The spinless Salpeter equation for a particle of mass 0.5 in a linear potential with an exponential centre

In the continuum in three dimensions (ħ = c = 1), H = √(p² + 0.25) + V(r), with V = r − 10e^(−3r). Bound the lowest level E for ℓ = 0, 1 and 2. Gaps are relative to the kinetic energy, without the rest mass.

Bounds are rounded outwards (lower ones down, upper ones up). Gaps and other percentages come from the printed numbers.

Two local substitutes for the root give lower bounds. One is Herbst's inequality, which in the sector ℓ is |p| ≥ C/r with C = 2Γ(ℓ/2 + 1)²/Γ(ℓ/2 + ½)². It's applied after √(p² + 0.25) ≥ s|p| + 0.5√(1 − s²) for any s in [0, 1]. The other uses that the square root is operator monotone: for any φ(r), 0.25 + p² ≥ M = 0.25 + φ′ + (2ℓ + 2)φ/r − φ², so H ≥ V + √M if M ≥ 0. From above, the root lies below each tangent (0.25 + p² + μ²)/(2μ), which gives a Schrödinger operator, and Ritz's method can take it exactly in momentum space. All bounds are proved in interval arithmetic. Brackets show the gap to the best bound on the other side.

For ℓ = 0, where the kinetic energy is about 3.11 (uncertified):
- With C = 2/π and s = 0.99, V + 0.99C/r ≥ −2.15, with its minimum at r ≈ 0.19, and the mass adds about 0.071, so E ≥ −2.08 (65%).
- φ = 1.2r/(0.04 + r²) gives M = 0.25 + 3.6/(0.04 + r²) − 3.84r²/(0.04 + r²)² and E ≥ −1.04 (32%), tightest at r ≈ 0.31.
- φ = 1.05r/(0.04 + r²) + 0.4r/(0.25 + r²) gives M = 0.25 + 3.15/(0.04 + r²) + 1.2/(0.25 + r²) − 3.2025r²/(0.04 + r²)² − 0.84r²/((0.04 + r²)(0.25 + r²)) − 0.96r²/(0.25 + r²)² and E ≥ −0.86 (26%), tightest at r ≈ 0 and 0.30.
- The best φ solves a Klein–Gordon problem: a validated node count shows 0.25 + p² ≥ max(−0.49 − V, 0)², so E ≥ −0.49 (14%).
- The nonrelativistic tangent μ = 0.5 adds 0.5 to the level of p² + V, at most 1.757, so E ≤ 2.26 (88%).
- The tangent μ = 3.7 adds about 1.8838 to the level of p²/7.4 + V, at most −1.4739, so E ≤ 0.41 (29%).
- The radial function e^(−4.2r) has ⟨V⟩ = −349865/96026 ≈ −3.643 and ⟨p²⟩ = 17.64, so Jensen's inequality would put its kinetic term below 4.230. Its momentum density, ∝ p²/(p² + 17.64)⁴, gives about 3.614, so E ≤ −0.02 (15%).
- Polynomials of 4, 6 and 8 terms times e^(−4r) give E ≤ −0.0412, −0.0457 and −0.0464 (1.1 s).
So −0.49 ≤ E ≤ −0.0464, a gap of 14%. The last Ritz step gained 0.16% of that.

For ℓ = 1, where the kinetic energy is about 2.87 (uncertified):
- With C = π/2 and s = 1, V + C/r ≥ 1.314, with its minimum at r ≈ 0.39, so E ≥ 1.31 (32%).
- φ = 4.4e^(−0.5r) gives M = 0.25 + 17.6e^(−0.5r)/r − 2.2e^(−0.5r) − 19.36e^(−r) and E ≥ 2.02 (7.1%), tightest at r ≈ 0.42.
- φ = 2.5e^(−0.5r) + 1.33r/(0.25 + r²) gives M = 0.25 + 10e^(−0.5r)/r − 1.25e^(−0.5r) + 6.65/(0.25 + r²) − 6.25e^(−r) − 6.65r e^(−0.5r)/(0.25 + r²) − 4.4289r²/(0.25 + r²)² and E ≥ 2.08 (5.0%), tightest at r ≈ 0.31 and 1.0.
- The best φ gives E ≥ 2.126 (3.4%).
- The nonrelativistic tangent μ = 0.5 adds 0.5 to the level of p² + V, at most 3.2663, so E ≤ 3.767 (57%).
- The tangent μ = 3.3 adds about 1.6879 to the level of p²/6.6 + V, at most 0.8449, so E ≤ 2.533 (14%).
- The radial function r e^(−3.7r) has ⟨V⟩ ≈ −1.1482 and ⟨p²⟩ = 13.69, so Jensen's inequality would put its kinetic term below 3.7337. Its momentum density, ∝ p⁴/(p² + 13.69)⁶, gives about 3.3952, so E ≤ 2.247 (4.2%).
- Polynomials of 4, 6 and 8 terms times r e^(−4r) give E ≤ 2.22453, 2.22375 and 2.22357 (1.1 s).
So 2.126 ≤ E ≤ 2.22357, a gap of 3.4%. The last Ritz step gained 0.18% of that.

For ℓ = 2, where the kinetic energy is about 2.10 (uncertified):
- With C = 8/π and s = 0.99, V + 0.99C/r ≥ 3.022, with its minimum at r ≈ 1.1, and the mass adds about 0.071, so E ≥ 3.09 (15%).
- φ = 7.3/(2 + r) gives M = 0.25 + 43.8/(r(2 + r)) − 60.59/(2 + r)² and E ≥ 3.29 (5.4%), tightest at r ≈ 1.5.
- φ = 9/(2 + r) − 0.9e^(−0.5r) gives M = 0.25 + 54/(r(2 + r)) − 5.4e^(−0.5r)/r + 0.45e^(−0.5r) − 90/(2 + r)² + 16.2e^(−0.5r)/(2 + r) − 0.81e^(−r) and E ≥ 3.313 (4.3%), tightest at r ≈ 0.44 and 1.6.
- The best φ gives E ≥ 3.369 (1.6%).
- The nonrelativistic tangent μ = 0.5 adds 0.5 to the level of p² + V, at most 4.2277, so E ≤ 4.728 (65%).
- The tangent μ = 2.5 adds 1.3 to the level of p²/5 + V, at most 2.2578, so E ≤ 3.558 (9.0%).
- The radial function r² e^(−2.7r) has ⟨V⟩ ≈ 0.8426 and ⟨p²⟩ = 7.29, so Jensen's inequality would put its kinetic term below 2.7460. Its momentum density, ∝ p⁶/(p² + 7.29)⁸, gives about 2.5708, so E ≤ 3.414 (2.1%).
- Polynomials of 4, 6 and 8 terms times r² e^(−4r) give E ≤ 3.40546, 3.40358 and 3.40352 (1.1 s).
So 3.369 ≤ E ≤ 3.40352, a gap of 1.6%. The last Ritz step gained 0.17% of that.

The step from ℓ = 0 to ℓ = 1 is therefore between 2.17 and 2.72.